A rational local energy for a cosh-type well in two-dimensional hyperbolic space

(a) A particle in two-dimensional hyperbolic space of curvature −1 has H = −∇² + V with V = cosh⁴r − 4 sech⁴r (ħ²/2m = 1), where r is the distance from a fixed point. E₀ is its lowest energy. Bound E₀ by Barta's inequality, with a polynomial factor in the positive function, and by a trial state.
(b) As in (a), with V = cosh⁴r − 20 sech⁴r.
(c) As in (a), with V = cosh⁴r − 60 sech⁴r.

Bounds are rounded outwards (lower ones down, upper ones up). Gaps and percentages come from the rounded numbers as printed.

(a) The ground state has no node, so work among radial states. Here ∇²ψ = ψ″ + ψ′ coth r, with weight sinh r. Put y = sech²r ∈ (0, 1], so that y′ = −2y tanh r, tanh²r = 1 − y and V = 1/y² − 4y².

If ψ > 0 and U = Hψ/ψ, the energy of any gψ is ∫ψ²(g′² + Ug²) with the same weight, so E₀ ≥ inf U.

Take ψ = φ = sech³r. Then
  ψ′/φ = −3 tanh r
  ∇²ψ/φ = 6 − 12y
  U = 1/y² − 6 + 12y − 4y²
  y²(U − 22/9) = 1 − 76y²/9 + 12y³ − 4y⁴ = (y − 2/3)²[y(20/3 − 4y) + 20/9] + 1/81 ≥ 0
so E₀ ≥ 22/9 > 2.444.

Take ψ = (1 − y/4)φ with φ = (sech r)^(7/2). Then
  ψ′/φ = (11y/8 − 7/2) tanh r
  ∇²ψ/φ = 35/4 − 351y/16 + 143y²/16
  U = (1/y² − 1/(4y) − 35/4 + 351y/16 − 207y²/16 + y³)/(1 − y/4)
  y²(4 − y)(U − 8/3) = 4 − y − 137y²/3 + 1085y³/12 − 207y⁴/4 + 4y⁵ = (1 − y)[(y − 3/5)²[y(859/20 − 4y) + 1547/150] + (359/1250 − 43y/500)] ≥ 0
so E₀ ≥ 8/3 > 2.666.

Take ψ = (1 − 7y/8 + 9y²/32)φ with φ = (sech r)^(9/2). Then
  ψ′/φ = (−9/2 + 91y/16 − 153y²/64) tanh r
  ∇²ψ/φ = 63/4 − 1793y/32 + 7755y²/128 − 2907y³/128
  U = (1/y² − 7/(8y) − 495/32 + 1793y/32 − 8267y²/128 + 3355y³/128 − 9y⁴/8)/(1 − 7y/8 + 9y²/32)
  y²(32 − 28y + 9y²)(U − 57/20) = 32 − 28y − 2931y²/5 + 9364y³/5 − 10462y⁴/5 + 3355y⁵/4 − 36y⁶ = (y − 1/2)²[y(y − 19/20)²(14687/20 − 36y) + (29421/200)(y − 11/12)² + (5811/3200 − 12767y/8000)] + (103/160 − 141y/320) ≥ 0
so E₀ ≥ 57/20 = 2.85.

Upper bound. The mean energy of any trial state is at least E₀. The state ψ = (sech r)^a has ⟨yⁿ⁺¹⟩/⟨yⁿ⟩ = (2a + 2n − 1)/(2a + 2n + 1), and kinetic energy 2a²/(2a + 1). So ⟨H⟩ = 2a²/(2a + 1) + (2a − 1)/(2a − 5) − 4(2a − 1)/(2a + 3), which has a minimum near a = 4.15, and a = 4 gives E₀ ≤ 32/9 + 7/3 − 28/11 = 331/99 < 3.344.

A more flexible state does better. Take ψ = (1 − y/2)φ with φ = sech⁵r, so that ψ′/φ = (7y/2 − 5) tanh r. Averaging over the normalized φ², ⟨yⁿ⁺¹⟩/⟨yⁿ⟩ = (2n + 9)/(2n + 11), so ⟨1/y²⟩ = 9/5, ⟨1/y⟩ = 9/7, ⟨y⟩ = 9/11, ⟨y²⟩ = 9/13, ⟨y³⟩ = 3/5 and ⟨y⁴⟩ = 9/17. Then
  norm = ⟨1 − y + y²/4⟩ = 1 − 9/11 + 9/52 = 203/572
  kinetic = ⟨25 − 60y + 189y²/4 − 49y³/4⟩ = 25 − 540/11 + 1701/52 − 147/20 = 1817/1430
  potential = ⟨1/y² − 1/y + 1/4 − 4y² + 4y³ − y⁴⟩ = 9/5 − 9/7 + 1/4 − 36/13 + 12/5 − 9/17 = −4157/30940
and E₀ ≤ (1817/1430 − 4157/30940)/(203/572) < 3.202.

So 2.850 ≤ E₀ ≤ 3.202, a gap of 5.7% of the zero-point energy (6.13). Numerically (uncertified) E₀ ≈ 3.1276. On the same scale the lower bounds 2.444, 2.666 and 2.850 miss it by 11%, 7.5% and 4.5%, and the upper bounds 3.344 and 3.202 by 3.5% and 1.2%.

(b) Put y = sech²r ∈ (0, 1], so that y′ = −2y tanh r, tanh²r = 1 − y and V = 1/y² − 20y².

Take ψ = φ = (sech r)^(11/2). Then
  ψ′/φ = −(11/2) tanh r
  ∇²ψ/φ = 99/4 − 143y/4
  U = 1/y² − 99/4 + 143y/4 − 20y²
  y²(U + 8) = 1 − 67y²/4 + 143y³/4 − 20y⁴ = (1 − y)[(y − 1/2)²(4 + 20y) + y²/4] ≥ 0
so E₀ ≥ −8.

Take ψ = (1 + 5y/4)φ with φ = (sech r)^(9/2). Then
  ψ′/φ = (−9/2 − 65y/8) tanh r
  ∇²ψ/φ = 63/4 + 319y/16 − 975y²/16
  U = (1/y² + 5/(4y) − 63/4 − 319y/16 + 655y²/16 − 25y³)/(1 + 5y/4)
  y²(4 + 5y)(U + 70/9) = 4 + 5y − 287y²/9 − 1471y³/36 + 655y⁴/4 − 100y⁵ = (1 − y)[y(y − 3/5)²(225/4 + 100y) + (155/18)(y − 81/124)² + 323/992] ≥ 0
so E₀ ≥ −70/9 > −7.778.

Upper bound, from the last function. Averaging over the normalized φ², ⟨yⁿ⁺¹⟩/⟨yⁿ⟩ = (n + 4)/(n + 5), so ⟨1/y²⟩ = 2, ⟨1/y⟩ = 4/3, ⟨y⟩ = 4/5, ⟨y²⟩ = 2/3, ⟨y³⟩ = 4/7 and ⟨y⁴⟩ = 1/2. Then
  norm = ⟨1 + 5y/2 + 25y²/16⟩ = 1 + 2 + 25/24 = 97/24
  kinetic = ⟨81/4 + 423y/8 − 455y²/64 − 4225y³/64⟩ = 81/4 + 423/10 − 455/96 − 4225/112 = 67493/3360
  potential = ⟨1/y² + 5/(2y) + 25/16 − 20y² − 50y³ − 125y⁴/4⟩ = 2 + 10/3 + 25/16 − 40/3 − 200/7 − 125/8 = −5671/112
and E₀ ≤ (67493/3360 − 5671/112)/(97/24) < −7.557.

So −7.778 ≤ E₀ ≤ −7.557, a gap of 1.9% of the zero-point energy (11.4). Numerically (uncertified) E₀ ≈ −7.5869. On the same scale the lower bounds −8.000 and −7.778 miss it by 3.6% and 1.7%, and the upper by 0.26%.

(c) Put y = sech²r ∈ (0, 1], so that y′ = −2y tanh r, tanh²r = 1 − y and V = 1/y² − 60y².

Take ψ = φ = sech⁹r. Then
  ψ′/φ = −9 tanh r
  ∇²ψ/φ = 72 − 90y
  U = 1/y² − 72 + 90y − 60y²
  y²(U + 41) = 1 − 31y² + 90y³ − 60y⁴ = (1 − y)[60y(y − 1/3)² + 10(y − 17/60)² + 71/360] ≥ 0
so E₀ ≥ −41.

Take ψ = (1 + 5y/4)φ with φ = (sech r)^(33/4). Then
  ψ′/φ = (−33/4 − 205y/16) tanh r
  ∇²ψ/φ = 957/16 + 2701y/64 − 9225y²/64
  U = (1/y² + 5/(4y) − 957/16 − 2701y/64 + 5385y²/64 − 75y³)/(1 + 5y/4)
  y²(4 + 5y)(U + 403/10) = 4 + 5y − 1561y²/20 + 523y³/16 + 5385y⁴/16 − 300y⁵ = (1 − y)[y(y − 1/3)²(2615/16 + 300y) + (51/8)(y − 2/3)² + (29/30 − 619y/720)] + 1/5 ≥ 0
so E₀ ≥ −403/10 = −40.3.

Upper bound. The mean energy of any trial state is at least E₀. The state ψ = (sech r)^a has ⟨yⁿ⁺¹⟩/⟨yⁿ⟩ = (2a + 2n − 1)/(2a + 2n + 1), and kinetic energy 2a²/(2a + 1). So ⟨H⟩ = 2a²/(2a + 1) + (2a − 1)/(2a − 5) − 60(2a − 1)/(2a + 3), which has a minimum near a = 9.69, and a = 10 gives E₀ ≤ 200/21 + 19/15 − 1140/23 = −93641/2415 < −38.774.

So −40.300 ≤ E₀ ≤ −38.774, a gap of 7.6% of the zero-point energy (20.2). Numerically (uncertified) E₀ ≈ −38.7895. On the same scale the lower bounds −41.000 and −40.300 miss it by 11% and 7.5%, and the upper by 0.077%.